Density-matrix bounds for chlorine nitrate (NClO₃) as it twists about N–O1, (6e, 6o)

The model geometry is planar Cs, with these bond lengths in Å: Cl–O1 1.69; N–O1 1.44; N–O2 1.17; N–O3 1.17. Angles: O2–N–O1 110°, O3–N–O1 116°, Cl–O1–N 116°. Dihedral: O2–N–O1–Cl 180°. From there the two halves turn rigidly about N–O1, until the dihedral Cl–O1–N–O2 is θ = 180°, 160°, 140°, 125°, 110°, 100° and 90°. At each point H is the Coulomb Hamiltonian of 6 electrons in the 6 natural orbitals of a singlet CASSCF/6-31G solution, with 21 inner orbitals kept full. This finite model is defined by its integrals in double precision, and its lower bounds say nothing about the continuum.

Orbitals at 180° (main atomic weights):
1: σ(N–O1); O1 2p 57%, N 2p 25%
2: σ(Cl–O1); O1 2p 57%, Cl 3p 40%
3: nonbonding π; O2 2p 51%, O3 2p 48%
4: π*(N–O2, N–O3); N 2p 39%, O2 2p 28%
5: σ*(Cl–O1); Cl 3p 50%, O1 2p 30%
6: σ*(N–O1); O1 2p 40%, N 2p 28%

E(θ) is H's lowest singlet eigenvalue, in millihartree (mEh) from −738.056 hartree. The correlation energy will mean its depth below the restricted Hartree–Fock solution of H that is reached from Φ, the closed-shell determinant of these orbitals with most weight in that state. How do the lower bounds hold up along this path, and do MP2 or coupled cluster fall below them?

Energy bounds are rounded outwards (lower ones down, upper ones up), and MP2, CCSD and CCSD(T) energies towards E. The bounds' gaps, and the percentages that follow, come from the printed numbers.

⟨H⟩ is linear in the one- and two-electron density matrices (the moments), so its minimum under conditions that every state obeys is a lower bound, here certified in interval arithmetic. The minimizing moments are called the optimum. With annihilators a, occupations n = a†a and their total N, ⟨B†B⟩ ≥ 0 for any linear combination B of monomials aa (D), a†a† (Q) or a†a (G). For aaa (T1) or a†aa (T2), the three-electron terms cancel in ⟨B†B + BB†⟩ ≥ 0. The moments are spin-invariant, and obey the sum rules ⟨X(N − 6)⟩ = ⟨XS_z⟩ = 0 for X = 1 or a†a.

Full CI gives the trial state Ψ, which is numerically exact, so the gaps below are the lower bounds' own slack.
θ | natural occupations | weight of Φ | correlation energy | E ≤
180° | 1.95 1.94 1.87 0.13 0.06 0.05 | 0.89 | 128 | −128.136
160° | 1.95 1.94 1.87 0.13 0.06 0.05 | 0.89 | 129 | −127.992
140° | 1.95 1.94 1.86 0.14 0.06 0.05 | 0.88 | 132 | −127.396
125° | 1.95 1.94 1.86 0.15 0.06 0.05 | 0.88 | 134 | −126.611
110° | 1.95 1.94 1.85 0.15 0.06 0.05 | 0.88 | 135 | −125.722
100° | 1.95 1.94 1.85 0.15 0.06 0.05 | 0.87 | 136 | −125.191
90° | 1.95 1.94 1.85 0.15 0.06 0.05 | 0.87 | 136 | −124.763

Lower bounds, with each gap as a share of the correlation energy:
θ | DQ | DQG | DQG+T1 | DQG+T1+T2
180° | −568 (344%) | −131.86 (2.9%) | −129.529 (1.1%) | −128.373 (0.19%)
160° | −575 (347%) | −131.89 (3.0%) | −129.425 (1.1%) | −128.233 (0.19%)
140° | −590 (350%) | −131.69 (3.3%) | −128.892 (1.1%) | −127.648 (0.19%)
125° | −600 (353%) | −131.18 (3.4%) | −128.155 (1.2%) | −126.872 (0.19%)
110° | −604 (354%) | −130.46 (3.5%) | −127.304 (1.2%) | −125.988 (0.20%)
100° | −602 (351%) | −129.98 (3.5%) | −126.794 (1.2%) | −125.458 (0.20%)
90° | −598 (348%) | −129.56 (3.5%) | −126.378 (1.2%) | −125.030 (0.20%)
mean seconds | 0.09 | 0.2 | 0.3 | 2.1

Next is the DQG optimum, uncertified. An eigenvalue is the least value of a condition's mean square over B with coefficients of norm 1 (– if above −10⁻⁵).
θ | DQG gap | largest difference from Ψ's occupations | T1 eigenvalue | T2 eigenvalue | gap closed by T1
180° | 3.724 | 0.0042 | −0.0051 | −0.010 | 63%
160° | 3.898 | 0.0045 | −0.0055 | −0.010 | 63%
140° | 4.294 | 0.0051 | −0.0060 | −0.011 | 65%
125° | 4.569 | 0.0054 | −0.0062 | −0.012 | 66%
110° | 4.738 | 0.0056 | −0.0065 | −0.013 | 67%
100° | 4.789 | 0.0056 | −0.0067 | −0.014 | 67%
90° | 4.797 | 0.0057 | −0.0068 | −0.014 | 66%

At 180°, Ψ has the leading weights |222000⟩ 0.887, |220200⟩ 0.061, |202020⟩ 0.022 (digits are occupations of that point's natural orbitals, in order). The DQG optimum violates T2, for example on orbitals 1 [σ(N–O1)], 2 [σ(Cl–O1)], 3 [nonbonding π] and 6 [σ*(N–O1)]. Take B₁ = a†₃↑a₆↑a₂↑ and B₂ = a†₃↑a₆↑a₁↑ (braces are anticommutators).
rounded mean of | Ψ | DQG
{B₁†, B₁} = n₂↑(1−n₃↑)n₆↑ + (1−n₂↑)n₃↑(1−n₆↑) = n₃↑ − n₂↑n₃↑ + n₂↑n₆↑ − n₃↑n₆↑ | 0.0261 | 0.0243
{B₂†, B₂} = n₁↑(1−n₃↑)n₆↑ + (1−n₁↑)n₃↑(1−n₆↑) | 0.0022 | −0.0006
{B₁†, B₂} = [(1−n₃↑)n₆↑ − n₃↑(1−n₆↑)]a†₂↑a₁↑ = −(n₃↑ − n₆↑)a†₂↑a₁↑ | 0.0028 | 0.0078
The last column's −0.0006 for B₂ is already impossible, and the cross term makes it worse. For B = B₁ − 2B₂, ⟨B†B + BB†⟩ = 0.0243 − 4×0.0006 − 4×0.0078 = −0.0093, against 0.0237 in Ψ. Alone, this 2×2 block gives E ≥ −131.80, closing 1.6% of the gap.

That optimum also violates T1, for example on orbitals 1 [σ(N–O1)], 2 [σ(Cl–O1)], 4 [π*(N–O2, N–O3)] and 6 [σ*(N–O1)]. Take B₁ = a₆↑a₄↓a₂↑ and B₂ = a₆↑a₄↓a₁↑.
rounded mean of | Ψ | DQG
{B₁†, B₁} = n₂↑n₄↓n₆↑ + (1−n₂↑)(1−n₄↓)(1−n₆↑) = 1 − n₂↑ − n₄↓ − n₆↑ + n₂↑n₄↓ + n₂↑n₆↑ + n₄↓n₆↑ | 0.0261 | 0.0239
{B₂†, B₂} = n₁↑n₄↓n₆↑ + (1−n₁↑)(1−n₄↓)(1−n₆↑) | 0.0021 | −0.0008
{B₁†, B₂} = [n₄↓n₆↑ − (1−n₄↓)(1−n₆↑)]a†₂↑a₁↑ = −(1 − n₄↓ − n₆↑)a†₂↑a₁↑ | 0.0028 | 0.0070
The last column's −0.0008 for B₂ is already impossible, and the cross term makes it worse. For B = B₁ − 3B₂, ⟨B†B + BB†⟩ = 0.0239 − 9×0.0008 − 6×0.0070 = −0.0253, against 0.0282 in Ψ. Alone, this 2×2 block gives E ≥ −131.81, closing 1.3% of the gap.

At 90°, where the DQG gap is largest in mEh, Ψ has the leading weights |222000⟩ 0.874, |220200⟩ 0.072, |202020⟩ 0.021. The DQG optimum violates T1, for example on orbitals 1 [σ(N–O1)], 4 [π*(N–O2, N–O3)], 5 [σ*(Cl–O1)] and 6 [σ*(N–O1)]. Take B₁ = a₅↑a₄↑a₁↑ and B₂ = a₆↑a₄↑a₁↑.
rounded mean of | Ψ | DQG
{B₁†, B₁} = n₁↑n₄↑n₅↑ + (1−n₁↑)(1−n₄↑)(1−n₅↑) = 1 − n₁↑ − n₄↑ − n₅↑ + n₁↑n₄↑ + n₁↑n₅↑ + n₄↑n₅↑ | 0.0197 | 0.0279
{B₂†, B₂} = n₁↑n₄↑n₆↑ + (1−n₁↑)(1−n₄↑)(1−n₆↑) | 0.0028 | −0.0001
{B₁†, B₂} = [n₁↑n₄↑ − (1−n₁↑)(1−n₄↑)]a†₅↑a₆↑ = −(1 − n₁↑ − n₄↑)a†₅↑a₆↑ | −0.0064 | −0.0093
The last column's −0.0001 for B₂ is already impossible, and the cross term makes it worse. For B = B₁ + 2B₂, ⟨B†B + BB†⟩ = 0.0279 − 4×0.0001 − 4×0.0093 = −0.0097, against 0.0053 in Ψ. Alone, this 2×2 block gives E ≥ −129.44, closing 2.5% of the gap.

That optimum also violates T2, for example on orbitals 1 [σ(N–O1)], 2 [σ(Cl–O1)], 3 [nonbonding] and 6 [σ*(N–O1)]. Take B₁ = a†₃↑a₆↑a₂↑ and B₂ = a†₃↑a₆↑a₁↑.
rounded mean of | Ψ | DQG
{B₁†, B₁} = n₂↑(1−n₃↑)n₆↑ + (1−n₂↑)n₃↑(1−n₆↑) = n₃↑ − n₂↑n₃↑ + n₂↑n₆↑ − n₃↑n₆↑ | 0.0265 | 0.0181
{B₂†, B₂} = n₁↑(1−n₃↑)n₆↑ + (1−n₁↑)n₃↑(1−n₆↑) | 0.0030 | 0.0002
{B₁†, B₂} = [(1−n₃↑)n₆↑ − n₃↑(1−n₆↑)]a†₂↑a₁↑ = −(n₃↑ − n₆↑)a†₂↑a₁↑ | −0.0024 | −0.0085
In the last column the cross term's size exceeds the Cauchy–Schwarz limit √(0.0181×0.0002) = 0.0019. For B = B₁ + 2B₂, ⟨B†B + BB†⟩ = 0.0181 + 4×0.0002 − 4×0.0085 = −0.0151, against 0.0289 in Ψ. Alone, this 2×2 block gives E ≥ −129.53, closing 0.6% of the gap.

MP2, CCSD (iterated from the CISD amplitudes) and CCSD(T) are floating-point values for the same H, on the restricted Hartree–Fock solution that Φ relaxes to.
θ | HOMO–LUMO gap (hartree) | MP2 | CCSD | CCSD(T)
180° | 0.62 | −88.7 | −127.57 | −127.87
160° | 0.61 | −88.1 | −127.40 | −127.71
140° | 0.60 | −86.3 | −126.76 | −127.10
125° | 0.59 | −84.6 | −125.93 | −126.30
110° | 0.58 | −83.0 | −125.00 | −125.40
100° | 0.58 | −82.2 | −124.45 | −124.87
90° | 0.58 | −81.6 | −124.02 | −124.44
All the values shown lie above the upper bounds, and so above E.

One point's lower bound and another's upper bound enclose E(90°) − E(180°), which the trial energies put at 3.373.
conditions | at least | at most | width over that
DQG | −129.56 − (−128.136) = −1.424 | −124.763 − (−131.86) = 7.097 | 253%
DQG+T1 | −126.378 − (−128.136) = 1.758 | −124.763 − (−129.529) = 4.766 | 89%
DQG+T1+T2 | −125.030 − (−128.136) = 3.106 | −124.763 − (−128.373) = 3.61 | 15%
Even the last rung cannot show that 180° is lower than 160°.